15 particles with the Coulomb repulsion 1/r in a periodic 3D cell

15 identical classical particles lie in a periodic cell of volume 15, which is the primitive cell of an fcc lattice. They and their images interact by v(r) = 1/r, in a uniform neutralizing background. Enclose e₀, the least value of the energy per particle e.

Bounds are rounded outwards (lower ones down, upper ones up). Gaps come from the printed bounds.

The edges are 2.768, 2.768, 2.768, and the wave exp(2πik·x) with indices (n₁ n₂ n₃) has k² = q/15.326, where q = 3n₁² + 3n₂² + 3n₃² − 2n₁n₂ − 2n₁n₃ − 2n₂n₃. Take Ewald's split v = s + w with s = erfc(√π r)/r, and let a hat denote the Fourier transform. Then e = b + ½ Σ s(r) + ½ Σ m ŵ(k). The first sum is over a particle's partners and images, averaged over particles, and the second over k ≠ 0, with m = |Σ exp(2πik·x)|²/225. The constant is b = [−ŝ(0) − w(0)]/2 = −1.5. Both sums are nonnegative, and a particle's own images give 8.56×10⁻¹², so e₀ ≥ −1.5000.

A Bravais lattice fits if its reciprocal basis has integer indices with determinant ±15. The best found are:
basis | q | first three r (partners) | ½ Σ s | ½ Σ m ŵ | e, at most
(1 −2 0) (2 0 −1) (2 3 2) | 19, 19, 19 | 1.092 (8), 1.238 (4), 1.305 (2) | 0.02668 | 0.02915 | −1.4441
(1 0 2) (1 3 2) (3 2 1) | 11, 20, 20 | 0.959 (4), 1.06 (2), 1.196 (2) | 0.0442 | 0.0580 | −1.3978
(1 −1 −1) (3 2 2) (1 0 3) | 11, 19, 24 | 0.923 (2), 1.028 (4), 1.292 (4) | 0.0444 | 0.0578 | −1.3978
(1 −1 −1) (3 2 2) (1 2 −1) | 11, 19, 20 | 0.923 (2), 0.959 (2), 1.123 (2) | 0.0466 | 0.0590 | −1.3944
None of 304 numerical descents beats the first.

Following Delsarte and Yudin, move a function g(x) = Σ g_k cos(2πk·x)/15 from the first sum to the second. Both stay nonnegative if g lies below s summed over images and g_k ≥ −ŵ(k), and the bound rises by [g₀ − g(0)]/2. Linear programs find g, and Taylor bounds on boxes prove the inequality. Gaps are relative to the 0.0559 between b and the upper bound. Unused waves have g_k = 0, so their ½ Σ m ŵ is dropped, which is listed for the best trial on the same scale. The relaxed (dual) optimum can give an unused wave an impossible m ≤ −0.002, and the first with k² < 5.5 is named.
q up to | waves | lower bound | gap | dropped | violated | seconds
4 | 14 | −1.4845 | 72% | 52% | m(2 1 1) = −0.21 | 0.2
11 | 50 | −1.4775 | 60% | 52% | m(2 2 2) = −0.17 | 0.3
16 | 64 | −1.4746 | 55% | 52% | m(3 3 1) = −0.027 | 0.5
36 | 258 | −1.4465 | 4.3% | 0.13% | m(4 4 2) = −0.032 | 0.5
56 | 458 | −1.4463 | 3.9% | under 0.1% | m(5 4 1) = −0.083 | 3.2
72 | 644 | −1.4463 | 3.9% | under 0.1% | m(6 5 4) = −0.0033 | 6.5
So −1.4463 ≤ e₀ ≤ −1.4441.

Some waves of the best certificate, with m averaged over those related by symmetry (uncertified; 0 means zero within the solvers' tolerance):
indices | number | q | k | ŵ | ŵ + g_k | m, relaxed | m, trial
(1 1 1) | 8 | 3 | 0.442 | 0.879 | 0.881 | 0 | 0
(1 1 0) | 6 | 4 | 0.511 | 0.537 | 0.533 | 0 | 0
(2 1 1) | 12 | 8 | 0.722 | 0.118 | 0.0991 | 0 | 0
(2 2 1) | 24 | 11 | 0.847 | 0.0465 | 0.0296 | 0 | 0
(2 2 2) | 8 | 12 | 0.885 | 0.0347 | 0.0206 | 0 | 0
(2 2 0) | 6 | 16 | 1.022 | 0.0115 | 0 | 0.072 | 0
(3 2 2) | 24 | 19 | 1.113 | 0.00523 | 0 | 0.18 | 0.33
(3 2 1) | 24 | 20 | 1.142 | 0.00404 | 0 | 0.26 | 0.17
(3 3 2) | 24 | 24 | 1.251 | 0.00148 | 0 | 0.091 | 0
(3 3 0) | 6 | 36 | 1.533 | 8.46×10⁻⁵ | 0.00059 | 0 | 0.33
Over all waves, and from unrounded values, the trial's ½ Σ (ŵ + g_k) m is 29% of the gap, with 29% from (3 3 0), and its pairs' s − g is the rest.

The infinite bcc crystal has e = −1.4442. That lies within the enclosure, so no frustration is proved.